Sturmian bounds for H₆⁵⁺ as a piece of the simple cubic lattice

Nuclei 1–6, each of charge 1, are fixed at (0,0,1), (0,1,1), (1,1,1), (2,1,1), (3,1,0) and (3,1,1). An electron in ℝ³, at distances r₁, …, r₆ from them, has H = −½Δ − 1/r₁ − … − 1/r₆ in atomic units. We enclose its ground energy E.

Bounds are rounded outwards (lower ones down, upper ones up), and the ratios Mv/v up for E's lower bound and down for its upper one. Gaps and percentages of −E come from the printed bounds.

The point group C₂ makes the sites within {1,5}, {2,6} and {3,4} equivalent. The table gives the distances Rᵢⱼ, the potential of the other charges Zⱼ, and ⟨H⟩ (rounded up) in each nucleus's own 1s orbital. Distances, overlaps and matrices are shown rounded, but used unrounded.
site | to 1 | to 2 | to 3 | to 4 | to 5 | to 6 | Σ Zⱼ/Rᵢⱼ | 1s energy
1 | 0 | 1 | 1.41 | 2.24 | 3.32 | 3.16 | 2.77 | −2.87
2 | 1 | 0 | 1 | 2 | 3.16 | 3 | 3.15 | −3.07
3 | 1.41 | 1 | 0 | 1 | 2.24 | 2 | 3.65 | −3.46
Site 3 gives E ≤ −3.46, and merging all 6 units of charge gives E ≥ −18.

In the inner product of −½Δ + k²/2, k/rᵢ = Σₙ Pᵢₙ/n, where Pᵢₙ projects on the n² Sturmians of shell n about site i (hydrogen orbitals, all with exponent k). So H ≥ −k²/2 exactly when K = Σ ZᵢPᵢₙ/n is at most k (Birman–Schwinger). Past shell N, replacing 1/n by 1/(N+1) raises K and gives a lower bound on E, while replacing it by 0 gives an upper bound. As Σₙ Pᵢₙ = 1, either leaves a finite matrix.

For N = 1, K ≤ 3 + ½Σ ZᵢPᵢ₁, and that sum's nonzero eigenvalues are those of Mᵢⱼ = S(Rᵢⱼ)Zⱼ, with the overlap S(R) = (1+kR)e^(−kR). For a positive v, the top one lies between the least and greatest (Mv)ᵢ/vᵢ (Collatz–Wielandt). At k = 3.7, S(1) = 0.116, S(1.41) = 0.033, S(2) = 0.0051, S(2.24) = 0.0024 and the rest are under 0.0005. Here are M, with its columns summed over equivalent sites, and a v:
M | 1,5 | 2,6 | 3,4 | v | Mv/v
1 | 1.000 | 0.116 | 0.036 | 1 | 1.153
2 | 0.116 | 1.000 | 0.121 | 1 | 1.238
3 | 0.036 | 0.121 | 1.116 | 1 | 1.274
So K ≤ 3 + 1.274/2 ≤ 3.7, and E ≥ −6.845.
For the upper bound, K ≥ Σ ZᵢPᵢ₁. At k = 1.95, S(1) = 0.420, S(1.41) = 0.238, S(2) = 0.099, S(2.24) = 0.068, S(3) = 0.020, S(3.16) = 0.015 and S(3.32) = 0.012. Here are M, with its columns summed over equivalent sites, and a v:
M | 1,5 | 2,6 | 3,4 | v | Mv/v
1 | 1.012 | 0.435 | 0.307 | 2 | 2.277
2 | 0.435 | 1.020 | 0.519 | 3 | 2.001
3 | 0.307 | 0.519 | 1.420 | 4 | 1.962
So K reaches 1.962 ≥ 1.95, and E ≤ −1.90125.

More shells, with k tuned, give these bounds in interval arithmetic. Only functions invariant under C₂ are needed, as the ground state is positive.
N | functions | tail 6/(N+1) | lower | upper | gap/(−E) | time
1 | 3 | 3 | −6.57 | −1.98 | 113% | 40 ms
2 | 15 | 2 | −4.67 | −2.85 | 45% | 30 ms
3 | 42 | 3/2 | −4.24 | −3.47 | 19% | 40 ms
4 | 90 | 6/5 | −4.12 | −3.81 | 7.7% | 50 ms
6 | 273 | 6/7 | −4.063 | −4.006 | 1.4% | 0.2 s
8 | 612 | 2/3 | −4.054 | −4.034 | 0.49% | 0.6 s
12 | 1950 | 6/13 | −4.0498 | −4.0444 | 0.13% | 6.9 s
From N = 8 to 12 the gap falls like N^−3.2. The upper bound passes site 3's −3.46 by N = 3. An uncertified Ritz calculation in 294 Gaussians gives −4.0477.

A cut only misprices the weight beyond it. Here, uncertified, are the N = 12 trial state's weights ⟨Pᵢₙ⟩ in percent, the Gaussians' ⟨1/rᵢ⟩ = −∂E/∂Zᵢ, and the same derivative of the N = 2 lower bound.
site | n=1 | 2 | 3 | 4 | 5 | n>5 | ⟨1/rᵢ⟩ | at N=2
1 | 6.5 | 17.8 | 27.0 | 22.9 | 13.6 | 12.2 | 0.632 | 0.993
2 | 13.7 | 24.6 | 25.1 | 17.9 | 10.1 | 8.6 | 0.770 | 1.16
3 | 41.9 | 32.1 | 17.8 | 5.1 | 1.7 | 1.4 | 1.20 | 1.40
So ⟨−½Δ⟩ ≈ −4.048 + 2×0.632 + 2×0.770 + 2×1.20 ≈ 1.2. Cutting only some sites from 8 shells to 2 drops the lower bound from −4.054 to −4.307 for {1,5} (6.3% of −E), −4.241 for {2,6} (4.6%) and −4.100 for {3,4} (1.1%).

Taking one nucleus away, with the others fixed, releases its repulsion less the rise in E:
removed | N | new E | repulsion lost | net energy released
1 | 10 | [−3.5254, −3.5183] | [2.7720, 2.7721] | [2.240, 2.254]
2 | 8 | [−3.465, −3.449] | [3.1495, 3.1496] | [2.548, 2.571]
3 | 8 | [−3.153, −3.128] | [3.6543, 3.6544] | [2.732, 2.763]
Losing nucleus 3 provably releases most among these.